3-state Potts model on the rock-salt lattice, with J₁, J₂, J₂′ and J₃

The infinite rock-salt lattice consists of the integer points (x, y, z), of type A where x + y + z is even and B where it is odd, with metric R² = x² + y² + z². Each site has one of 3 colours s, and H = Σ J δ(sᵢ, sⱼ), counting each pair once, with couplings labelled by symmetry class.

class | R² | example | pairs per site
1 | 1 | (0,0,0) to (1,0,0), A–B | 3
2 | 2 | (0,0,0) to (1,1,0), A–A | 3
2′ | 2 | (1,0,0) to (0,1,0), B–B | 3
3 | 3 | (0,0,0) to (1,1,1), A–B | 4

Bound the ground-state energy per site, E₀, for (J₁, J₂, J₂′, J₃) = (6, 2, 7, 2), (3, 2, 2, 1) and (10, 2, 4, 1).

With spatial averages P = ⟨δ(sᵢ, sⱼ)⟩, the energy per site is E = 3J₁P₁ + 3J₂P₂ + 3J₂′P₂′ + 4J₃P₃. An inequality that holds in every state of a small cluster can be averaged over all the cluster's symmetry images. That makes it a linear constraint on these moments in any configuration, periodic or not. Below, a, b, c, … are the values on a cluster's sites, in order, and brackets give the classes of their pairs. Each step adds a constraint that the last optimum violates, and minimizes E again. The steps were picked from a wider search, with the final certificate known.

For (6, 2, 7, 2), E = 18P₁ + 6P₂ + 21P₂′ + 8P₃. Term by term, E ≥ 0 at the moments (P₁, P₂, P₂′, P₃) = (0, 0, 0, 0).
On the tetrahedron a (0,0,0), b (1,0,0), c (0,1,0), d (1,1,1) [ab, ac in class 1; bc, bd, cd in 2′; ad in 3], unit weights give ⟨Σ N²⟩ = 4 + 4P₁ + 6P₂′ + 2P₃ ≥ 4+1+1, or L₁ = −1 + 2P₁ + 3P₂′ + P₃ ≥ 0. Here N is the total weight of the sites of one colour, and 3 integers with a given sum have the least Σ N² when as equal as possible. It was −1 at the last optimum; now linear programming gives E ≥ 7 at (0, 0, 1/3, 0).
On the square a (0,0,0), b (1,0,0), c (0,1,0), d (1,1,0) [ab, ac, bd, cd in 1; ad in 2; bc in 2′], unit weights give ⟨Σ N²⟩ = 4 + 8P₁ + 2P₂ + 2P₂′ ≥ 4+1+1, or L₂ = −1 + 4P₁ + P₂ + P₂′ ≥ 0. It was −2/3; now E ≥ 39/5 at (1/5, 0, 1/5, 0).
On the rectangle a (0,0,0), b (1,1,0), c (0,0,1), d (1,1,1) [ac, bd in 1; ab in 2; cd in 2′; ad, bc in 3], unit weights give ⟨Σ N²⟩ = 4 + 4P₁ + 2P₂ + 2P₂′ + 4P₃ ≥ 4+1+1, or L₃ = −1 + 2P₁ + P₂ + P₂′ + 2P₃ ≥ 0. It was −2/5; now E ≥ 73/9 at (2/9, 0, 1/9, 2/9).
On the regular tetrahedron a (1,0,0), b (0,1,0), c (0,0,1), d (1,1,1) [all pairs in class 2′], unit weights give ⟨Σ N²⟩ = 4 + 12P₂′ ≥ 4+1+1, or L₄ = −1 + 6P₂′ ≥ 0. It was −1/3; now E ≥ 53/6 at (1/6, 1/6, 1/6, 1/6).
On a (0,0,0), b (1,0,0), c (0,1,0), d (1,1,0), e (0,0,1), f (1,0,1), g (1,1,1) [ab, ac, ae, bd, bf, cd, dg, ef, fg in 1; ad, af, df in 2; bc, be, bg, ce, cg, eg in 2′; ag, cf, de in 3], unit weights give ⟨Σ N²⟩ = 7 + 18P₁ + 6P₂ + 12P₂′ + 6P₃ ≥ 9+4+4, or L₅ = −5 + 9P₁ + 3P₂ + 6P₂′ + 3P₃ ≥ 0. It was −3/2; now E ≥ 23/2 at (1/4, 7/12, 1/6, 0).
The certificate is E − 23/2 = (3/2)L₄ + 2L₅ + 2P₃, in which no term is negative. From above, a search of periodic cells suggests colour 1 at (1,0,0), (0,1,0); colour 2 at (0,0,0), (0,0,1), (1,0,1); otherwise colour 3, with periods (2,0,0), (0,2,0), (0,0,2) (8-site cell). Per cell 8 of 24, 8 of 24, 4 of 24 and 0 of 32 pairs are alike, and the moments are (1/3, 1/3, 1/6, 0), so E₀ = 23/2.
Relative to the ordering energy (a uniformly random configuration’s energy minus this one’s), 53/3 − 23/2 = 37/6, the gap went 186%, 73%, 60%, 55%, 43%, 0, and dropping one constraint reopens it to 24% (L₄) or 43% (L₅). The simpler choice of colour 1 at (0,0,1); colour 2 at (0,1,0); otherwise colour 3, with periods (1,0,1), (1,0,−1), (0,2,0) (4-site cell) has moments (0, 1, 1/3, 0), so the certificate's nonzero term is L₄ = 1, and it lies (3/2)·1 = 3/2 above the lower bound.

For (3, 2, 2, 1), E = 9P₁ + 6P₂ + 6P₂′ + 4P₃. With L₁ to L₅, E ≥ 5 at (1/3, 0, 1/3, 0).
On the regular tetrahedron a (0,0,0), b (1,1,0), c (1,0,1), d (0,1,1) [all pairs in class 2], unit weights give ⟨Σ N²⟩ = 4 + 12P₂ ≥ 4+1+1, or L₆ = −1 + 6P₂ ≥ 0. It was −1; now E ≥ 11/2 at (1/6, 1/6, 1/2, 0).
On the cube a (0,0,0), b (1,0,0), c (0,1,0), d (1,1,0), e (0,0,1), f (1,0,1), g (0,1,1), k (1,1,1) [ab, ac, ae, bd, bf, cd, cg, dk, ef, eg, fk, gk in 1; ad, af, ag, df, dg, fg in 2; bc, be, bk, ce, ck, ek in 2′; ak, bg, cf, de in 3], unit weights give ⟨Σ N²⟩ = 8 + 24P₁ + 12P₂ + 12P₂′ + 8P₃ ≥ 9+9+4, or L₇ = −7 + 12P₁ + 6P₂ + 6P₂′ + 4P₃ ≥ 0. It was −1; now E ≥ 23/4 at (5/12, 1/6, 1/6, 0).
The certificate is E − 23/4 = (1/4)L₄ + (1/4)L₆ + (3/4)L₇ + P₃. Take colour 1 at (0,0,0), (0,1,0); colour 2 at (1,0,0), (1,1,0), (1,1,1); otherwise colour 3, with periods (2,0,0), (0,2,0), (0,0,2) (8-site cell). Per cell 10 of 24, 4 of 24, 4 of 24 and 0 of 32 pairs are alike, which matches the optimum, so E₀ = 23/4.
Relative to the ordering energy, 25/3 − 23/4 = 31/12, the gap went 29%, 9.7%, 0, and dropping one constraint reopens it to 9.7% (L₄), 9.7% (L₆) or 9.7% (L₇). In this structure (0,1,1) and its periodic copies can each change at no cost, and no two share a term, so the residual entropy is at least (1/8) ln 2 per site.

For (10, 2, 4, 1), E = 30P₁ + 6P₂ + 12P₂′ + 4P₃. With L₁ to L₇, E ≥ 9 at (0, 5/6, 1/6, 1/2).
On a (0,0,0), b (1,0,0), c (0,1,0), d (1,1,0), e (0,0,1) [ab, ac, ae, bd, cd in 1; ad in 2; bc, be, ce in 2′; de in 3], unit weights give ⟨Σ N²⟩ = 5 + 10P₁ + 2P₂ + 6P₂′ + 2P₃ ≥ 4+4+1, or L₈ = −2 + 5P₁ + P₂ + 3P₂′ + P₃ ≥ 0. It was −1/6; now E ≥ 28/3 at (0, 2/3, 1/3, 1/3).
On a (0,0,0), b (1,0,0), c (0,1,0), d (1,1,0), e (0,0,1), f (1,0,1), g (1,1,1), with [ab] for δ(a, b), add these lines, whose means follow the arrows:
  6([ab] + [bd] + [bf]) + 4([ac] + [ae] + [cd] + [dg] + [ef] + [fg]) → 42P₁
  3([ad] + [af] + [df]) → 9P₂
  4([bc] + [be] + [bg]) + 2([ce] + [cg] + [eg]) → 18P₂′
  2([ag] + [cf] + [de]) → 6P₃
Over 3⁷ states the least sum is 15, so L₉ = −5 + 14P₁ + 3P₂ + 6P₂′ + 2P₃ ≥ 0. It was −1/3; now E ≥ 10 at (0, 1/2, 1/2, 1/4).
The certificate is E − 10 = 2L₉ + 2P₁. Take colour 1 at (0,0,1); colour 2 at (0,1,0); otherwise colour 3, with periods (1,0,1), (1,0,−1), (0,2,0) (4-site cell). Per cell 0 of 12, 12 of 12, 4 of 12 and 0 of 16 pairs are alike, and the moments are (0, 1, 1/3, 0), so E₀ = 10.
Relative to the ordering energy, 52/3 − 10 = 22/3, the gap went 14%, 9.1%, 0, and dropping one constraint reopens it to 9.1% (L₉). The simpler choice of colour 2 on type A and colour 1 on type B has moments (0, 1, 1, 0), so the certificate's nonzero term is L₉ = 4, and it lies 2·4 = 8 above the lower bound.

The searches whose results were kept took 0.7 s.